11 to 84 fermions held together by a power-law potential in two dimensions

N identical fermions move in the two-dimensional continuum at zero total momentum, with H = Σpᵢ²/2m + Σv(rᵢⱼ) over all pairs and v(r) = r³. Units are ħ = m = 1. They have four spin states. Bound the bottom E of the spectrum when these hold 3 + 3 + 3 + 2, 6 + 6 + 5 + 5 or 21 + 21 + 21 + 21 particles.

Bounds are rounded outwards (lower ones down, upper ones up), with each boson energy in the summary rounded up. Gaps come from the printed numbers.

Pairs. At zero total momentum H is the sum over pairs of ap² + v with a = 2/N (Hall–Post), so an even pair is above that operator's lowest even level, and an odd pair above its lowest odd one. Even pairs outnumber odd ones by at most Σ(column − row) over the Young diagram whose columns are the spin populations.
Stars. H is also half the sum, over each choice of a central particle, of the others moving independently around it in ap² + v with a = 1/(N − 1) (Lévy-Leblond). They must fill its levels by Pauli's rule. Let Fₙ be the sum of the lowest n states; labels such as 1p count the levels within a partial wave. A spin state with n particles then contributes [(N − n)Fₙ + nFₙ₋₁]/2.
Upper bounds come from determinants of oscillator orbitals, the lowest being exp(−r²/2s), filled in the order x, y, xx, xy, …. With Q quanta, their internal kinetic energy is (Q + (N − 1))/2s, and their potential energy is a sum of Talmi integrals Iₖ, the means of v in the densities r²ᵏ exp(−r²/2s). As v is convex in r², any tangent α + λr² lies below it, and that solvable problem bounds E from the same side (envelope theory).

N = 3 + 3 + 3 + 2. At a = 2/11 the even and odd levels are at least 0.786 and 1.722. The diagram gives 5, so at least 25 of the 55 pairs are odd, and E ≥ 30 × 0.786 + 25 × 1.722 ≥ 66.63. At a = 1/10 the lowest states are at or above 0.549 (1s) and 1.203 (1p ×2), so E ≥ 12 F₃ + 9 F₂ + F₁ = 12 × 2.955 + 9 × 1.752 + 1 × 0.549 ≥ 51.77. The determinant has Q = 7 and ⟨H⟩ = 8.5/s + (51/2)I₀ + (41/2)I₁ + 9I₂. At s = 0.176, I₀, I₁, … ≈ 0.2776, 0.6940, 1.215, so ⟨H⟩ ≈ 48.30 + 32.24 and E ≤ 80.54. The tangent at r = 0.811 has α ≈ −0.26671 and λ ≈ 1.2165, so E ≥ 55α + 17√(22λ) ≥ 73.27.

N = 6 + 6 + 5 + 5. At a = 1/11 the even and odd levels are at least 0.518 and 1.136. The diagram gives −19, so at least 125 of the 231 pairs are odd, and E ≥ 106 × 0.518 + 125 × 1.136 ≥ 196.9. At a = 1/21 the lowest states are at or above 0.352 (1s), 0.770 (1p ×2), 1.230 (1d ×2) and 1.277 (2s), so E ≥ 16 F₆ + 23 F₅ + 5 F₄ = 16 × 5.629 + 23 × 4.352 + 5 × 3.122 ≥ 205.7. The determinant has Q = 28 and ⟨H⟩ = 24.5/s + (4649/64)I₀ + (1455/16)I₁ + (299/32)I₂ + (543/16)I₃ + (1545/64)I₄. At s = 0.125, I₀, I₁, … ≈ 0.166168, 0.415419, 0.726983, 1.09047, 1.49940, so ⟨H⟩ ≈ 196.00 + 129.84 and E ≤ 325.9. The tangent at r = 0.801 has α ≈ −0.2570 and λ ≈ 1.202, so E ≥ 231α + 49√(44λ) ≥ 296.9.

N = 21 + 21 + 21 + 21. At a = 1/42 the even and odd levels are at least 0.2322 and 0.5086. The diagram gives −714, so at least 2100 of the 3486 pairs are odd, and E ≥ 1386 × 0.2322 + 2100 × 0.5086 ≥ 1389. At a = 1/83 the lowest states are at or above 0.1543 (1s), 0.3379 (1p ×2), 0.5395 (1d ×2), 0.5601 (2s), 0.7544 (1f ×2), 0.7851 (2p ×2), 0.9799 (1g ×2), 1.0171 (2d ×2), 1.0312 (3s), 1.2144 (1h ×2), 1.2562 (2f ×2) and 1.2796 (3p ×2), so E ≥ 126 F₂₁ + 42 F₂₀ = 126 × 18.0738 + 42 × 16.7942 ≥ 2982. The determinant has Q = 280 and ⟨H⟩ ≈ 181.5/s + (1.13774×10⁵) s^(3/2). At s = 0.0647, ⟨H⟩ ≈ 2805.3 + 1872.4 and E ≤ 4678. The tangent at r = 0.789 has α ≈ −0.24558 and λ ≈ 1.1835, so E ≥ 3486α + 363√(168λ) ≥ 4262.

Summary. The first bound puts every pair in the even level. The gap is between the best lower bound and the upper one, relative to the trial state's kinetic energy.
N | no Pauli rule | parity | stars | envelope | upper bound | gap
3 + 3 + 3 + 2 | 43.23 | 66.63 | 51.77 | 73.27 | 80.54 | 15% (envelope)
6 + 6 + 5 + 5 | 119.6 | 196.9 | 205.7 | 296.9 | 325.9 | 15% (envelope)
21 + 21 + 21 + 21 | 809 | 1389 | 2982 | 4262 | 4678 | 15% (envelope)
Subtracting the energy of a Gaussian state of as many bosons proves that antisymmetry costs at least 73.27 − 43.44 = 29.83 for N = 11, 296.9 − 120.4 = 176.5 for N = 22 and 4262 − 814 = 3448 for N = 84.